The best order of 4 unequal ions in a quartic well

4 classical particles move on the x axis: 2 of kind A (charge q = 2, trap energy 0.5x⁴), 1 of kind B (charge q = 4, trap energy x⁴) and 1 of kind C (charge q = 9, trap energy 2.25x⁴). A pair at distance r adds qq′/r. Find the order in the ground state, and enclose its energy E₀.

Bounds, including the cost of other orders, are rounded outwards (lower ones down, upper ones up), and the closest rival's energy down and its slack up. Percentages come from the printed bounds.

In a fixed order each pair energy is convex in x′ − x, so it lies above its tangent at trial positions, a constant force qq′/r². The particles then decouple. With G the net force on one from the others, minimizing qx⁴/4 − Gx gives E ≥ E_trial − Σ [qx⁴/4 − Gx + ¾(G⁴/q)^(1/3)] for that whole order. Take BAAC at −1.65, −0.78, −0.04, 1.28. For each later particle, a row gives the distance, the pair energy and the force on that particle.
B₁ | 0.87, 9.195, 10.569 | 1.61, 4.969, 3.086 | 2.93, 12.287, 4.193
A₂ | 0.74, 5.405, 7.305 | 2.06, 8.738, 4.242
A₃ | 1.32, 13.636, 10.331
particle | G | qx³ | slack
B₁ | −17.848 | −17.969 | 0.00022
A₂ | −0.978 | −0.949 | 0.00011
A₃ | 0.06 | −0.0001 | 0.016
C₄ | 18.766 | 18.874 | 0.00013
The rows' pair energies sum to 26.451 + 14.143 + 13.636, and the trap adds 13.637. The minimum for BAAC is therefore in [67.850, 67.868].

trial for BAAC | lower | upper | gap/E₀
equal spacing 1 from −1.8, matched to the equilibrium | 48 | 71 | 34%
equilibrium rounded to 0.1 | 63.3 | 68.1 | 7.1%
equilibrium rounded to 0.01 | 67.850 | 67.868 | 0.027%
equilibrium rounded to 0.001 | 67.86682 | 67.86732 | 0.00074%

The closest rival, ABAC, taken at −1.9, −1.04, −0.08, 1.27, has the unbalanced forces −0.097, −0.111, 0.013, −0.021, so it can't go below its energy less its slack, 67.968 − 0.004 = 67.964. Certifying all 6 orders (up to reflection) at their equilibria, in interval arithmetic, took under 0.01 s.
rank | order | spacings | E, at least
1 | BAAC | 0.87, 0.74, 1.32 | 67.86730
2 | ABAC | 0.86, 0.96, 1.35 | 67.968
3 | AABC | 0.67, 0.89, 1.63 | 68.843
4 | ACAB | 1.19, 1.39, 0.93 | 69.93
5 | ABCA | 0.89, 1.68, 1.20 | 70.35
6 | AACB | 0.69, 1.29, 1.53 | 71.79
The first equilibrium's energy is at most 67.86731. So 67.86730 ≤ E₀ ≤ 67.86731, and the ground state is BAAC. Any inequivalent order costs at least 0.10 more, about 0.15% of E₀.